Blume–Emery–Griffiths model on the cubic lattice of linked octahedra, with J₁, J₂, J₃, K₁ and D

The infinite cubic lattice of linked octahedra consists of the integer points (x, y, z) with exactly two coordinates divisible by 3, with metric R² = x² + y² + z². Each site has a spin S = 0 or ±1, and H = Σ J SᵢSⱼ + Σ K Sᵢ²Sⱼ² + Σ D Sᵢ², counting each pair once, with couplings labelled by symmetry class.

class | R² | example | pairs per site
1 | 1 | (1,0,0) to (2,0,0) | 1/2
2 | 2 | (1,0,0) to (0,1,0) | 2
3 | 4 | (−1,0,0) to (1,0,0) | 1/2

Bound the ground-state energy per site, E₀, for (J₁, J₂, J₃, K₁, D) = (−6, 1, −2, 7, 1), (12, 4, −3, 13, 3) and (4, 1, −3, −2, 2).

With spatial averages Q = ⟨S²⟩, C = ⟨SᵢSⱼ⟩ and X = ⟨Sᵢ²Sⱼ²⟩, the energy per site is E = (1/2)J₁C₁ + 2J₂C₂ + (1/2)J₃C₃ + (1/2)K₁X₁ + DQ. An inequality that holds in every state of a small cluster can be averaged over all the cluster's symmetry images. That makes it a linear constraint on these moments in any configuration, periodic or not. Below, a, b, c, … are the values on a cluster's sites, in order, and brackets give the classes of their pairs. Each step adds a constraint that the last optimum violates, and minimizes E again. The steps were picked from a wider search, with the final certificate known.

For (−6, 1, −2, 7, 1), E = Q − 3C₁ + 2C₂ − C₃ + (7/2)X₁. Term by term, E ≥ −6 at the moments (Q, C₁, C₂, C₃, X₁) = (0, 1, −1, 1, 0).
On the pair a (−1,0,0), b (1,0,0) [in class 3], the integer N = b−a has ⟨N⟩ = 0 and ⟨N²⟩ = 2Q − 2C₃, so N(N−1) ≥ 0 gives L₁ = Q − C₃ ≥ 0. It was −1 at the last optimum; now linear programming gives E ≥ −5 at (0, 1, −1, 0, 0).
On (1,0,0), (2,0,0) [in class 1], −ab + a²b² ≥ 0 in all 3² states, so L₂ = −C₁ + X₁ ≥ 0. It was −1; now E ≥ −2 at (0, 0, −1, 0, 0).
On (1,0,0), (0,1,0) [in class 2], a² + b² + 2ab ≥ 0 in all 3² states, so L₃ = Q + C₂ ≥ 0. It was −1, but (1, 0, −1, 1, 0) still reaches −2.
On the sites of L₂, −a² − b² + a²b² ≥ −1 in all 3² states, so L₄ = 1 − 2Q + X₁ ≥ 0. It was −1; now E ≥ −3/2 at (1, 1, −1, 1, 1).
On the equilateral triangle a (1,0,0), b (0,1,0), c (0,0,1) [all pairs in class 2], a² + b² + c² + 2ab + 2ac + 2bc ≥ 0 in all 3³ states, so L₅ = Q + 2C₂ ≥ 0. It was −1; now E ≥ −1/2 at (1/2, 0, −1/4, 1/2, 0).
The certificate is E + 1/2 = L₁ + 3L₂ + (1/2)L₄ + L₅, in which no term is negative. From above, a search of periodic cells suggests S = −1 at (0,−1,0), (2,0,0), (0,1,0), (1,0,3); S = +1 at (0,0,−1), (0,0,1), (0,0,2), (0,0,4); otherwise S = 0, with periods (3,3,0), (3,0,3), (0,3,3) (12-site cell). Per cell SᵢSⱼ sums to 2 over 6, −8 over 24 and 4 over 6 pairs, and the moments are (2/3, 1/3, −1/3, 2/3, 1/3), so E₀ = −1/2.
Relative to the ordering energy (a uniformly random configuration’s energy minus this one’s), 20/9 + 1/2 = 49/18, the gap went 202%, 165%, 55%, 55%, 37%, 0, and dropping one constraint reopens it to 18% (L₁), 110% (L₂), 18% (L₄) or 37% (L₅). The simpler choice of S = −1 at (0,0,1), (0,0,2); S = +1 at (1,0,0), (2,0,0); otherwise S = 0, with periods (3,0,0), (0,3,0), (0,0,3) (6-site cell) has moments (2/3, 2/3, −1/3, 2/3, 2/3), so the certificate's nonzero term is L₄ = 1/3, and it lies (1/2)·(1/3) = 1/6 above the lower bound.

For (12, 4, −3, 13, 3), E = 3Q + 6C₁ + 8C₂ − (3/2)C₃ + (13/2)X₁. With L₁ to L₅, E ≥ −29/4 at (1/2, −1, −1/4, 1/2, 0).
On the sites of L₂, ab + a²b² ≥ 0 in all 3² states, so L₆ = C₁ + X₁ ≥ 0. It was −1; now E ≥ −2 at (1, −1, −1/2, 1, 1).
On the sites of L₅, ab + ac + bc ≥ −1 in all 3³ states, so L₇ = 1 + 3C₂ ≥ 0. It was −1/2; now E ≥ −3/2 at (2/3, −1/3, −1/3, 2/3, 1/3).
The certificate is E + 3/2 = (3/2)L₁ + (1/2)L₄ + (5/2)L₅ + 6L₆ + L₇. Take S = −1 at (0,0,−1), (2,0,0), (0,0,1), (1,0,3); S = +1 at (0,−1,0), (0,1,0), (0,0,2), (0,0,4); otherwise S = 0, with periods (3,3,0), (3,0,3), (0,3,3) (12-site cell). Per cell SᵢSⱼ sums to −2 over 6, −8 over 24 and 4 over 6 pairs, which matches the optimum, so E₀ = −3/2.
Relative to the ordering energy, 44/9 + 3/2 = 115/18, the gap went 90%, 7.8%, 0, and dropping one constraint reopens it to 7.8% (L₁), 2.6% (L₄), 10% (L₅), 90% (L₆) or 7.8% (L₇). For general couplings the multipliers are −J₃/2 on L₁, (K₁ − J₁)/2 on L₄, (J₃ + 2K₁ + 2D − 2J₁)/2 on L₅, J₁/2 on L₆ and (2J₁ + 2J₂ − J₃ − 2K₁ − 2D)/3 on L₇. Varying J₂ alone, the proof holds for J₂ ≥ 5/2.

For (4, 1, −3, −2, 2), E = 2Q + 2C₁ + 2C₂ − (3/2)C₃ − X₁. With L₁ to L₇, E ≥ −10/3 at (2/3, −1, −1/3, 2/3, 1).
On the sites of L₂, a² + b² − 2a²b² ≥ 0 in all 3² states, so L₈ = Q − X₁ ≥ 0. It was −1/3; now E ≥ −19/6 at (1, −1, −1/3, 1, 1).
The certificate is E + 19/6 = (3/2)L₁ + (2/3)L₇ + (1/2)L₈ + 2(1 + C₁) + (1/2)(1 − X₁). Take S = −1 where x + 3y + z ≡ 0, 1, 5 mod 6; otherwise S = +1 (12-site cell). Per cell SᵢSⱼ sums to −6 over 6, −8 over 24 and 6 over 6 pairs, which matches the optimum, so E₀ = −19/6.
Relative to the ordering energy, 8/9 + 19/6 = 73/18, the gap went 4.1%, 0, and dropping one constraint reopens it to 8.2% (L₇) or 4.1% (L₈). Dropping just L₁ costs nothing. As C₃ = 1 − L₁ + L₈ − (1 − X₁), and C₃ ≤ 1 always, any configuration within ε of E₀ has 1 − 2ε ≤ C₃ ≤ 1.

The searches whose results were kept took 0.2 s.